Four estimates tested against bounds for the spin-1 XXZ model on a triangle with a tail

The bonds ⟨ij⟩ are 1–2, 1–3, 2–3, 3–4. H = Σ J [Δ SᵢᶻSⱼᶻ − SᵢˣSⱼˣ − SᵢʸSⱼʸ], in the sector whose total Sᶻ is N below its maximum. On which side of the lowest eigenvalue E₀ do the usual estimates from three moments of a state φ fall?
  (a) N = 2; J = 4 on 1–2 and 2 elsewhere; Δ = −1/2; φ is spread over all configurations
  (b) N = 2; J = 2; Δ = 1; φ is built from a configuration of lowest energy

Bounds are rounded outwards (lower ones down, upper ones up), while estimates and Ritz values are rounded to the nearest. Percentages come from the rounded numbers as printed.

(a) Label each site by its number m of steps down from Sᶻ = 1, and write each coefficient as ψ times the root of the product of the binomial coefficients C(2, m). No off-diagonal element is positive, so by Perron–Frobenius some ground state is nonnegative and has every symmetry. Up to the site permutation (1 2), the amplitudes (with their weights) are ψ₁ on 2000 (2), ψ₂ on 1100 (4), ψ₃ on 1010 (8), ψ₄ on 1001 (8), ψ₅ on 0020 (1), ψ₆ on 0011 (4), ψ₇ on 0002 (1). The weight w counts the configurations that share an amplitude, times that product. H is symmetric for the squared norm Σ wψ², and ⟨H⟩ = Σ wψ(Hψ)/Σ wψ². On the amplitudes, H acts as
  (Hψ)₁ = ψ₁ − 8ψ₂ − 4ψ₃
  (Hψ)₂ = −4ψ₁ − ψ₂ − 4ψ₃
  (Hψ)₃ = −ψ₁ − 2ψ₂ − 4ψ₃ − 2ψ₄ − ψ₅
  (Hψ)₄ = −2ψ₃ − 5ψ₄ − 2ψ₆
  (Hψ)₅ = −8ψ₃ + ψ₅ − 4ψ₆
  (Hψ)₆ = −4ψ₄ − ψ₅ − 2ψ₆ − ψ₇
  (Hψ)₇ = −4ψ₆ − 3ψ₇

φ = (1, 1, 1, 1, 1, 1, 1) has Hφ = (−11, −9, −10, −9, −11, −8, −7) and H²φ = (101, 93, 98, 81, 101, 70, 53). Its means of H, H² and H³ are −260/28, 2440/28, −22964/28, so its energy is η = −65/7, with variance σ² = 45/49 and third central moment κ = 2091/343. In the span of φ and Hφ, the Ritz values are η + y ± √(y² + σ²) with y = κ/(2σ²), here −179/30 ± √(485809/44100 + 45/49) ≈ −9.421, −2.512, and φ's squared overlap with the lower state is p = [1 + y/√(y² + σ²)]/2 ≈ 0.980.

For any positive ψ, the lowest level is a weighted average of the entry-by-entry ratios Hψ/ψ, as the overlap of ψ with that nonnegative ground state shows. So the least ratio is a lower bound (Barta), while ⟨H⟩ is an upper bound. ψ = (58, 51, 50, 34, 49, 27, 17) gives Hψ = (−550, −483, −477, −324, −459, −256, −159), with ratios of about −9.48, −9.47, −9.54, −9.53, −9.37, −9.48, −9.35. The least gives E₀ ≥ −9.54, and ⟨H⟩ = (−63800 − 98532 − 190800 − 88128 − 22491 − 27648 − 2703)/(6728 + 10404 + 20000 + 9248 + 2401 + 2916 + 289) ≤ −9.5045.

Hence −9.54 ≤ E₀ ≤ −9.5045, a gap of 0.55% of the trial energy's depth below the best unsymmetrized configuration (at −3). Numerically (uncertified) E₀ ≈ −9.5047, so the lower bound has over 99% of the slack.

Set against that enclosure, the estimates from φ (with the Ritz values and p unrounded) are
  Weinstein, η − σ: −10.244, below E₀
  Temple, η − σ²/(β − η) with the upper Ritz value for β: −9.421, above E₀
  Davidson, which multiplies the lower Ritz value's gain on η by 2 − p: −9.424, above E₀
  connected moments, η − σ⁴/κ: −9.424, above E₀
Temple's formula has returned the lower Ritz value, an upper bound: it needs a β that is at most the second level.

(b) Now
  (Hψ)₁ = −4ψ₂ − 4ψ₃
  (Hψ)₂ = −2ψ₁ + 2ψ₂ − 4ψ₃
  (Hψ)₃ = −ψ₁ − 2ψ₂ − 2ψ₃ − 2ψ₄ − ψ₅
  (Hψ)₄ = −2ψ₃ − 2ψ₆
  (Hψ)₅ = −8ψ₃ − 4ψ₅ − 4ψ₆
  (Hψ)₆ = −4ψ₄ − ψ₅ + 2ψ₆ − ψ₇
  (Hψ)₇ = −4ψ₆ + 4ψ₇

φ = (0, 0, 0, 0, 1, 0, 0) has Hφ = (0, 0, −1, 0, −4, −1, 0) and H²φ = (4, 4, 6, 4, 28, 2, 4). Its means of H, H² and H³ are −4, 28, −168, so η = −4, with σ² = 12 and κ = 40. The Ritz values are −7/3 ± √(25/9 + 12) ≈ −6.178, 1.511, and p ≈ 0.717.

ψ = (17, 12, 20, 8, 55, 10, 4) gives Hψ = (−128, −90, −152, −60, −420, −71, −24), with ratios of about −7.53, −7.5, −7.6, −7.5, −7.64, −7.1, −6. The least gives E₀ ≥ −84/11 ≥ −7.6364, and ⟨H⟩ = (−4352 − 4320 − 24320 − 3840 − 23100 − 2840 − 96)/(578 + 576 + 3200 + 512 + 3025 + 400 + 16) = −1612/213 ≤ −7.5680.

Hence −7.6364 ≤ E₀ ≤ −7.5680, a gap of 1.9% of the trial energy's depth below the best unsymmetrized configuration (at −4). Numerically E₀ ≈ −7.5704, so the lower bound has 96% of the slack.

Set against that enclosure, the estimates from φ (with the Ritz values and p unrounded) are
  Weinstein: −7.464, above E₀
  Temple: −6.178, above E₀
  Davidson: −6.794, above E₀
  connected moments: −7.600, undecided
Weinstein's interval η ± σ always holds some level, but here not the lowest.